A correlation in the Ising ferromagnet on the square lattice

The infinite square lattice has a site at each integer (x,y). Bonds join sites that differ by (1,0) or (0,1). Each site has a spin + or −, and δᵢⱼ is 1 for equal spins and 0 otherwise. The Boltzmann weight has a factor 2^δᵢⱼ for each bond. Up to a shift of the energy's zero, that is H = −ΣJσᵢσⱼ with βJ = 0.347. Bound ⟨δᵢⱼ⟩ on sites (0,0) and (1,0), averaged over the lattice's symmetries, in any periodic Gibbs state.

Bounds are rounded outwards (lower ones down, upper ones up), and the gaps between them come from the printed numbers.

Averaging over lattice symmetries and reversing all spins keeps a state Gibbs. In a Gibbs state any finite set of free sites has Boltzmann probabilities given its boundary (the Dobrushin–Lanford–Ruelle equations), but the boundary's distribution is unknown. So any quantity's average lies between its least and greatest conditional mean, and terms that average to zero by symmetry may be added to it first. The tables give these conditional means, with one boundary state for each distinct row of means, and in each ⟨X⟩ is the wanted average.

Let site 0 = (0,0) be free, with the boundary 1 = (1,0), 2 = (−1,0), 3 = (0,1), 4 = (0,−1). Take X = (δ₀₁ + δ₀₂ + δ₀₃ + δ₀₄)/4.
boundary | odds +:− | X
++++ | 16:1 | 16/17
+++− | 4:1 | 13/20
++−− | 1:1 | 1/2
X is least at ++−−, so ⟨X⟩ ≥ 1/2. X is greatest at ++++, so ⟨X⟩ ≤ 16/17.

Let sites 0 = (0,0) and 1 = (0,1) be free, with the boundary 2 = (1,0), 3 = (−1,0), 4 = (0,−1), 5 = (1,1), 6 = (−1,1), 7 = (0,2). Take X = δ₀₁, Y = (δ₀₂ + δ₀₃ + δ₁₅ + δ₁₆)/4 and V = (δ₀₄ + δ₁₇)/2. By symmetry ⟨X⟩ = ⟨Y⟩ and ⟨X⟩ = ⟨V⟩.
boundary | odds ++:+−:−+:−− | X | Y | V | X − (1/3)(X − Y) − (1/6)(X − V) | X + (7/11)(X − Y) + (6/19)(X − V)
++++++ | 64:4:4:1 | 65/73 | 68/73 | 68/73 | 0.911 | 0.8513
+++++− | 16:4:1:1 | 17/22 | 37/44 | 25/44 | 0.761 | 0.794
++++−+ | 16:4:1:1 | 17/22 | 31/44 | 37/44 | 0.761 | 0.795
++++−− | 16:16:1:4 | 20/37 | 101/148 | 26/37 | 0.615 | 0.399
+++−−+ | 16:16:1:4 | 20/37 | 26/37 | 49/74 | 0.615 | 0.399
+++−−− | 16:64:1:16 | 32/97 | 80/97 | 80/97 | 0.577 | −0.141
++−++− | 4:1:1:1 | 5/7 | 5/7 | 2/7 | 0.643 | 0.850
++−+−+ | 4:1:1:1 | 5/7 | 17/28 | 1/2 | 0.643 | 0.850
++−+−− | 4:4:1:4 | 8/13 | 29/52 | 1/2 | 15/26 | 0.689
++−−−+ | 4:4:1:4 | 8/13 | 8/13 | 5/13 | 15/26 | 0.688
+−++−+ | 4:1:1:1 | 5/7 | 1/2 | 5/7 | 0.643 | 0.851
+−++−− | 4:4:1:4 | 8/13 | 1/2 | 8/13 | 15/26 | 0.689
X − (1/3)(X − Y) − (1/6)(X − V) is least at ++−+−−, ++−−−+ and +−++−−, so ⟨X⟩ ≥ 15/26. X + (7/11)(X − Y) + (6/19)(X − V) is greatest at ++++++, so ⟨X⟩ ≤ 0.8513.

Using every such identity gives a linear program for the boundary states' probabilities. Each row below adds one set of free sites, which replaces any that it contains. Gaps are relative to |⟨δᵢⱼ⟩ − 1/2|, the distance from random states, which is 0.217 at the Monte Carlo estimate ⟨δᵢⱼ⟩ ≈ 0.717.
region added | unknowns | ⟨δᵢⱼ⟩ ≥ | ⟨δᵢⱼ⟩ ≤ | gap | time
each single site | 4 | 0.500 | 0.942 | 204% | <0.01 s
(0,0), (0,1) | 14 | 0.576 | 0.852 | 127% | 0.01 s
(0,0), (1,0), (0,1) | 36 | 0.620 | 0.816 | 90% | 0.03 s
(0,0), (0,1), (0,2) | 80 | 0.628 | 0.816 | 87% | 0.06 s
(0,0), (1,0), (0,1), (1,1) | 71 | 0.630 | 0.816 | 86% | 0.04 s
(1,−1), (0,0), (1,0), (2,0), (1,1) | 54 | 0.631 | 0.816 | 85% | 0.04 s
(1,−1), (0,0), (1,0), (2,0), (0,1), (1,1) | 136 | 0.657 | 0.789 | 61% | 0.3 s
(1,−1), (2,−1), (0,0), (1,0), (2,0), (0,1), (1,1) | 152 | 0.662 | 0.779 | 54% | 0.6 s
(1,−1), (0,0), (1,0), (2,0), (0,1), (1,1), (2,1), (1,2) | 304 | 0.667 | 0.777 | 51% | 5 s
(1,−1), (0,0), (1,0), (2,0), (0,1), (1,1), (2,1), (0,2), (1,2) | 1,024 | 0.676 | 0.767 | 42% | 160 s

In row 7, the range is [0.603, 0.852] from one region and its own symmetries alone, the same with identities between single sites and [0.654, 0.789] with those between pairs. The largest shifts, in total variation, that each neighbour alone can cause in a site's distribution sum to as much as 4×3/10 = 1.20, so Dobrushin's criterion does not apply. With the weight 2^(δᵢⱼ) changed to w^(δᵢⱼ), row 7 gives [0.555, 0.559] at w = 5/4, [0.600, 0.621] at w = 3/2, [0.705, 0.964] at w = 3 and [0.736, 0.997] at w = 5.